17 particles with the Coulomb repulsion 1/r in a periodic 2D cell

17 identical classical particles lie in a periodic cell of area 17, which is a 60° rhombus. They and their images interact by v(r) = 1/r, in a uniform neutralizing background. Enclose e₀, the least value of the energy per particle e.

Bounds, including those on the frustration, are rounded outwards (lower ones down, upper ones up) after allowing for numerical error, which can move even a round value. Gaps come from the printed bounds.

The edges are 4.431, 4.431, and the wave exp(2πik·x) with indices (n₁ n₂) has k² = q/14.722, where q = n₁² + n₂² − n₁n₂. Take Ewald's split v = s + w with s = erfc(√π r)/r, and let a hat denote the Fourier transform. Then e = b + ½ Σ s(r) + ½ Σ m ŵ(k). The first sum is over a particle's partners and images, averaged over particles, and the second over k ≠ 0, with m = |Σ exp(2πik·x)|²/289. The constant is b = [−ŝ(0) − w(0)]/2 = −2. Both sums are nonnegative, so e₀ ≥ −2.0001.

A Bravais lattice fits if its reciprocal basis has integer indices with determinant ±17. The best found are:
basis | q | first three r (partners) | ½ Σ s | ½ Σ m ŵ | e, at most
(1 4) (5 3) | 13, 19 | 0.94 (2), 1.136 (2), 1.194 (2) | 0.0259 | 0.0259 | −1.9482
(1 3) (6 1) | 7, 31 | 0.69 (2), 1.379 (2), 1.451 (2) | 0.1224 | 0.1224 | −1.755
(1 2) (9 1) | 3, 73 | 0.451 (2), 0.903 (2), 1.354 (2) | 0.60 | 0.60 | −0.80
(1 0) (9 17) | 1, 217 | 0.261 (2), 0.521 (2), 0.782 (2) | 2.411 | 2.411 | 2.83
The best of 304 numerical descents is lower by 0.0027. A particle's nearest partners average 0.35 at 0.91, 0.71 at 0.96, 0.35 at 0.97, 0.35 at 1.05, 0.71 at 1.08 and 2.12 at 1.10–1.12, and its verified energy gives e₀ ≤ −1.9509.

Following Delsarte and Yudin, move a function g(x) = Σ g_k cos(2πk·x)/17 from the first sum to the second. Both stay nonnegative if g lies below s summed over images and g_k ≥ −ŵ(k), and the bound rises by [g₀ − g(0)]/2. Linear programs find g, and Taylor bounds on boxes prove the inequality. Gaps are relative to the 0.0491 between b and the upper bound. Unused waves have g_k = 0, so their ½ Σ m ŵ is dropped, which is listed for the best trial on the same scale. The relaxed (dual) optimum can give an unused wave an impossible m ≤ −0.002, and the first with k² < 5.5 is named.
q up to | waves | lower bound | gap | dropped | violated | seconds
4 | 18 | −1.9913 | 82% | 47% | m(3 2) = −0.24 | 0.04
9 | 36 | −1.9809 | 61% | 44% | m(4 2) = −0.048 | 0.05
16 | 60 | −1.9685 | 36% | 5.1% | m(5 5) = −0.13 | 0.1
31 | 120 | −1.9595 | 18% | under 0.1% | m(7 4) = −0.14 | 0.1
49 | 186 | −1.9591 | 17% | under 0.1% | m(8 6) = −0.12 | 0.2
73 | 264 | −1.9590 | 16% | under 0.1% | m(10 5) = −0.0044 | 0.2
So −1.9590 ≤ e₀ ≤ −1.9509.

Some waves of the best certificate, with m averaged over those related by symmetry (uncertified; 0 means zero within the solvers' tolerance):
indices | number | q | k | ŵ | ŵ + g_k | m, relaxed | m, trial
(1 1) | 6 | 1 | 0.261 | 1.97 | 2.02 | 0 | 4×10⁻⁵
(2 1) | 6 | 3 | 0.451 | 0.571 | 0.582 | 0 | 3×10⁻⁷
(2 2) | 6 | 4 | 0.521 | 0.367 | 0.367 | 0 | 0.0017
(3 2) | 12 | 7 | 0.690 | 0.122 | 0.103 | 0 | 3×10⁻⁵
(3 3) | 6 | 9 | 0.782 | 0.0640 | 0.0447 | 0 | 0.0078
(4 2) | 6 | 12 | 0.903 | 0.0262 | 0.00649 | 0 | 0.026
(4 3) | 12 | 13 | 0.940 | 0.0197 | 0.0041 | 0 | 0.011
(4 4) | 6 | 16 | 1.042 | 0.00861 | 0 | 0.64 | 0.61
(5 3) | 12 | 19 | 1.136 | 0.00388 | 0 | 0.16 | 0.066
(5 4) | 12 | 21 | 1.194 | 0.00231 | 0 | 0.016 | 0.053
(5 5) | 6 | 25 | 1.303 | 0.000836 | 8.7×10⁻⁵ | 0 | 0.079
Over all waves, and from unrounded values, the trial's ½ Σ (ŵ + g_k) m is 56% of the gap, with 23% from (2 2), and its pairs' s − g is the rest.

The infinite triangular crystal has e = −1.96052. This cell provably frustrates it, by between 0.0015 and 0.0097 per particle.